Bound states of a network with five attractive vertices and four leads

The wires are AB, AC, BD, BF, CE, CN, EF, EG, EH, FG, FL, GI, IJ, JK, JL, KM, MN of length 1. Half-infinite leads start at E, F, J and N. A continuous ψ has the energy ∫ψ′² + Σαψ(vertex)², with α = −1 at E, I, J and K; α = −1/2 at M; α = 0 at B and N; α = 1 at A, D, G, H and L; α = 2 at F; α = 3 at C. Count the levels λ = −κ² below the continuum, and bound them.

Bounds on λ and κ are rounded outwards (lower ones down, upper ones up), and for the supersolution κ coth κℓ is rounded down and κ/sinh κℓ up. Percentages and factors come from the printed bounds, and are rounded up.

For given vertex values, named after the vertices, the least energy is approached with ψ linear on the wires and nearly constant on the leads:

3A² + 3B² + 6C² + 2D² + 3E² + 6F² + 4G² + 2H² + I² + 2J² + K² + 3L² + 3M²/2 + 2N² − 2AB − 2AC − 2BD − 2BF − 2CE − 2CN − 2EF − 2EG − 2EH − 2FG − 2FL − 2GI − 2IJ − 2JK − 2JL − 2KM − 2MN
= 2(D − B/2)² + 2(H − E/2)² + 3(A − B/3 − C/3)² + (13/6)(B − 2C/13 − 6F/13)² + (I − G − J)² + (K − J − M)² + 3(L − F/3 − J/3)² + (1/2)(M − 2J − 2N)² + (73/13)(C − 13E/73 − 2F/73 − 13N/73)² + (339/146)(E − 50F/113 − 146G/339 − 26N/339)² + (1609/339)(F − 489G/1609 − 113J/1609 − 36N/1609)² + (10286/4827)(G − 2658J/5143 − 263N/5143)² − (15048/5143)(J + 1769N/2508)² + (525/418)N².

With one negative square, there is exactly one negative level.

Cutting every wire at its midpoint lowers all levels, and forcing ψ = 0 at a vertex's neighbours raises the lowest. Either way, each attractive vertex is left at the centre of a star, whose κ solves one equation.

vertex | cut star | pinned star
E | κ[1 + 4 tanh(κ/2)] = 1, κ ≤ 0.504 | unbound: Σ1/ℓ = 4 ≥ 1
I, K | κ[2 tanh(κ/2)] = 1, κ ≤ 1.044 | unbound: Σ1/ℓ = 2 ≥ 1
J | κ[1 + 3 tanh(κ/2)] = 1, κ ≤ 0.553 | unbound: Σ1/ℓ = 3 ≥ 1
M | κ[2 tanh(κ/2)] = 1/2, κ ≤ 0.723 | unbound: Σ1/ℓ = 2 ≥ 1/2

So λ₁ ≥ −1.09. No pinned star binds, though the network does.

For given vertex values, the least energy plus κ²∫ψ² is a quadratic form. Its matrix Q has the diagonal α + κ×(leads) + Σκ coth κℓ and the off-diagonals −κ/sinh κℓ. At κ = 0.58, (κ coth κℓ, κ/sinh κℓ) is (1.109, 0.947) for ℓ = 1. Rounded down and applied to (2, 2, 4, 1, 5, 4, 10, 3, 35, 35, 60, 12, 42, 16), Q gives

A: 3.218×2 − 0.947×(2 + 4) = 0.754
B: 3.327×2 − 0.947×(2 + 1 + 4) = 0.025
C: 6.327×4 − 0.947×(2 + 5 + 16) = 3.527
D: 2.109×1 − 0.947×2 = 0.215
E: 4.016×5 − 0.947×(4 + 4 + 10 + 3) = 0.193
F: 7.016×4 − 0.947×(2 + 5 + 10 + 12) = 0.601
G: 4.327×10 − 0.947×(5 + 4 + 35) = 1.602
H: 2.109×3 − 0.947×5 = 1.592
I: 1.218×35 − 0.947×(10 + 35) = 0.015
J: 2.907×35 − 0.947×(35 + 60 + 12) = 0.416
K: 1.218×60 − 0.947×(35 + 42) = 0.161
L: 3.218×12 − 0.947×(4 + 35) = 1.683
M: 1.718×42 − 0.947×(60 + 16) = 0.184
N: 2.798×16 − 0.947×(4 + 42) = 1.206

Such a positive vector with no negative row (a supersolution) makes Q positive semidefinite, so λ₁ ≥ −0.3364. In general Q has one negative pivot for each level below −κ². Take the pivots from A to N.

At κ = 0.568 they are 3.21, 3.04, 6.01, 1.81, 3.84, 6.40, 3.86, 1.84, 0.975, 1.96, 0.752, 2.25, 0.354, 0.0038, and at 0.567 the negative one is N's −0.042, so −0.3227 ≤ λ₁ ≤ −0.3214.

Against that upper bound, κ² of the deepest cut star overstates the binding energy by at most a factor of 3.4, and the supersolution, with κ set just above the numerical ground state's, overstates it by at most 4.7%.

With R the inverse of the zero-energy form's matrix, changing one α by −1/Rᵥᵥ makes that form singular, and a level passes through zero.

vertex | α | Rᵥᵥ | the count becomes
A | 1 | 223/525 | 2 for α < −302/223 ≈ −1.35
B | 0 | 0.5221 | 2 for α < about −1.92
C | 3 | 0.2174 | 2 for α < about −1.60
D | 1 | 0.6305 | 2 for α < about −0.586
E | −1 | 313/525 | 2 for α < −838/313 ≈ −2.68
F | 2 | 0.2483 | 2 for α < about −2.03
G | 1 | 479/1050 | 2 for α < −571/479 ≈ −1.19
H | 1 | 0.6490 | 2 for α < about −0.541
I | −1 | 163/108 | 2 for α < −271/163 ≈ −1.66
J | −1 | 0.05434 | 2 for α < about −19.4
K | −1 | −0.06524 | 0 for α ≥ about 14.3
L | 1 | 0.3650 | 2 for α < about −1.74
M | −1/2 | 0.9094 | 2 for α < about −1.60
N | 0 | 418/525 | 2 for α < −525/418 ≈ −1.26